The best shape of cluster for the Hubbard model on the stacked kagome lattice at n = 1

Spin-½ electrons move on an infinite three-dimensional lattice with sites A, B and C in each cell. Each cell's bonds, with the far end's cell offset in brackets, are of two types:
  α: A–B, A–C, B–C, B–A(1,0,0), C–A(0,1,0), B–C(1,−1,0), with t = 1
  β (between layers): A–A(0,0,1), B–B(0,0,1), C–C(0,0,1), with t = 0.5
Each site has six bonds.

  H = −Σ_bonds t T_ij + Σ_sites U d_i,

with T_ij = Σ_σ (c†_iσ c_jσ + h.c.), n_i = n_i↑ + n_i↓ and d_i = n_i↑ n_i↓. Here U = 6. There is n = 1 electron per site, and e is the ground-state energy per site.

Which of these clusters of seven sites gives the highest lower bound on e? Sites are named by position, so B100 is site B of cell (1,0,0).
  (a) A000 B000 A001 A002 A003 A004 A005
  (b) A000 B000 A001 C001 B002 C002 A011
  (c) A010 B010 C010 B011 B012 C101 C102
  (d) A011 B011 C011 B012 C100 C101 C102
  (e) A010 B010 C010 A011 B011 B012 C101
  (f) B010 A011 B011 C011 B012 C101 A111
  (g) A010 B010 C010 A011 B011 C100 A110
  (h) A000 B000 C000 A001 B001 C001 A002
  (i) A000 B000 C000 A001 B001 C001 A010

Bounds are rounded outwards (lower ones down, upper ones up). Gaps come from the printed numbers.

Averaging a ground state over the lattice's symmetries keeps its energy and gives equivalent terms equal means. All sites are equivalent. So if a cluster operator h has the same total coefficient, for each type of term, as one cell of H − μ Σ n_i, then 3e − 3μ = ⟨h⟩, which is at least the lowest level λ of h over all sectors of particle number and Sᶻ. Each bound has its own best μ, and a cluster's means refer to a mixture of the lowest states of h with the right density. A cell has six α bonds and three β bonds, so with the sites numbered as listed, equal weights are:
cluster | bonds | shape | weight of a bond (α, β) | of a site
(a) | α 12, β 13 34 45 56 67 | path | 6, 3/5 | 3/7
(b) | α 12 34 47 56, β 13 46 | tree | 3/2, 3/2 | 3/7
(c) | α 12 13 23 46 57, β 24 45 67 | triangle, 4-ring | 6/5, 1 | 3/7
(d) | α 12 13 23 26 47, β 24 56 67 | triangle, 4-ring, one dangling site | 6/5, 1 | 3/7
(e) | α 12 13 23 45 57, β 14 25 56 | triangle, 4-ring, two dangling sites | 6/5, 1 | 3/7
(f) | α 23 24 34 36 37 67, β 13 35 | two triangles, two dangling sites | 1, 3/2 | 3/7
(g) | α 12 13 23 26 27 45 67, β 14 25 | two triangles, 4-ring | 6/7, 3/2 | 3/7
(h) | α 12 13 23 45 46 56, β 14 25 36 47 | two triangles, three 4-rings, one dangling site | 1, 3/4 | 3/7
(i) | α 12 13 23 37 45 46 56, β 14 25 36 | two triangles, three 4-rings, one dangling site | 6/7, 1 | 3/7

Upper bounds come from trial states. Uncorrelated sites, filled at random so as to minimize just the on-site terms, have energy 0. A Hartree–Fock state in a doubled cell (local spins up to 0.41, hardly any net spin) gives e ≤ −0.5453. Separate rods holding 16/27 of the bonds, in matrix-product states of bond dimension 120, give e ≤ −0.5487. A gap is the distance from a lower bound to −0.5487, relative to the energy 0.5487 gained over the uncorrelated sites.

Each bound is at its best μ. N lists the particle numbers in one optimal mixture, with uncertified probabilities.
cluster | equal weights | optimized weights | gap | N | seconds
(a) | −3.7284 | −2.8788 | 425% | 3 (0.130), 5 (0.008), 6 (0.035), 7 (0.662), 8 (0.019), 9 (0.008), 11 (0.134), others (0.004) | 4
(b) | −2.3935 | −1.8476 | 237% | 7 (0.99), others (0.01) | 4
(c) | −1.7583 | −1.3847 | 152% | 7 | 2
(d) | −1.7621 | −1.2630 | 130% | 6 (0.103), 7 (0.793), 8 (0.104) | 2
(e) | −1.6376 | −1.2989 | 137% | 6 (0.11), 7 (0.78), 8 (0.11) | 3
(f) | −1.4733 | −1.0450 | 90% | 6 (0.10), 7 (0.81), 8 (0.08), 9 (0.01) | 1
(g) | −1.3985 | −1.1389 | 108% | 7 | 2
(h) | −1.3257 | −1.2165 | 122% | 6 (0.10), 7 (0.80), 8 (0.10) | 1
(i) | −1.3199 | −1.1963 | 118% | 6 (0.03), 7 (0.94), 8 (0.03) | 1

Cluster (f) is best after optimization, while with equal weights (i) is best. More bonds do not settle it: (h) has 10, against 8 in (f). Reweighting helps (a) most, by 0.8496.

The weights of (a), at μ = 3, round to
  h = −6 T_12 − 1.5 T_13 + 11.87 d_1 + 6.15 d_2 − 0.02 d_3 − 5.94 n_1 − 3.07 n_2 + 0.01 n_3.
With 0, 1, 2, … electrons the lowest levels are about 0.00, −10.80, −17.637, −17.637, −17.637, −17.637, −17.637, −17.637, −17.637, −17.637, −17.637, −17.636, −17.636, −10.80, 0.00. The proved minimum gives e ≥ [−17.6368 + 3 × 3]/3 ≥ −2.8790. A separate certificate, not shown, has less rounded coefficients, and its own minimum over all particle numbers gives −2.8788.

The weights of (g), at μ = 3.33, round to
  h = −1.44 T_12 − 0.34 T_13 − 1.27 T_23 − 2.54(T_26 + T_27)/2 − 0.12 T_45 − 0.29 T_67 − 0.28 T_14 − 1.22 T_25 + 2.15 d_1 + 11.78 d_2 + 1.34 d_3 + 0.35 d_4 + 0.2 d_5 + 2.18(d_6 + d_7)/2 − 1.28 n_1 − 6.24 n_2 − 0.79 n_3 − 0.14 n_4 − 0.04 n_5 − 1.5(n_6 + n_7)/2.
The levels are about 0.00, −7.54, −10.89, −12.00, −12.86, −13.17, −13.33, −13.407, −13.375, −13.25, −12.81, −12.25, −11.31, −8.80, −1.98. The proved minimum gives e ≥ [−13.4068 + 3.33 × 3]/3 ≥ −1.1390. A separate certificate with less rounded coefficients gives −1.1389.

For (f), at μ = 3.39, h is the sum over rows of the coefficient times the average of the operators.
operators | equal share | mean at equal shares (uncertified) | optimized coefficient, rounded
T_ij on α bonds, total −6:
  T_23, T_34, T_36, T_37 | 2/3 | 0.55 | −5.46
  T_24, T_67 | 1/3 | 1.58 | −0.54
d_i, total 18:
  d_1, d_5 | 2/7 | 0.18 | 0
  d_2, d_4, d_6, d_7 | 4/7 | 0.10 | 5.21
  d_3 | 1/7 | 0.19 | 12.79
n_i, total −10.17:
  n_1, n_5 | 2/7 | 1.15 | 0
  n_2, n_4, n_6, n_7 | 4/7 | 0.92 | −3.44
  n_3 | 1/7 | 1.00 | −6.73
The terms that leave no choice add −1.5(T_13 + T_35)/2.
The levels are about 0.00, −7.96, −11.21, −12.22, −13.04, −13.21, −13.307, −13.307, −13.307, −13.305, −13.23, −12.61, −12.00, −9.61, −2.34. The proved minimum gives e ≥ [−13.3074 + 3.39 × 3]/3 = −1.0458. A separate certificate with less rounded coefficients gives −1.0450. Equal weights let ⟨T_24⟩ exceed ⟨T_23⟩ by 1.03, and the optimum brings both to about 0.76.

The gap 0.4963 of (f) splits among the terms of H by the difference of their uncertified means:
term | coefficient per site | mean in the bound | in the best trial state | part of the gap
T_ij on α bonds | −2 | 0.764 | 0.538 | 0.452
T_ij on β bonds | −0.5 | 0.543 | 0.000 | 0.272
d_i | 6 | 0.126 | 0.088 | −0.228

Two shapes can share H, each adding its own λ. Pairing (f) with (a), (b), (c), (d), (e), (g), (h) or (i) gains nothing at this precision.

Result: −1.0450 ≤ e ≤ −0.5487, a gap of 90%. The lower bound comes from the separate certificate for cluster (f).

With U tripled, the optimized bounds become (a) −1.5748, (b) −0.8174, (c) −0.5676, (d) −0.4714, (e) −0.5171, (f) −0.3361, (g) −0.3776, (h) −0.4744 and (i) −0.4336, so the lead is unchanged.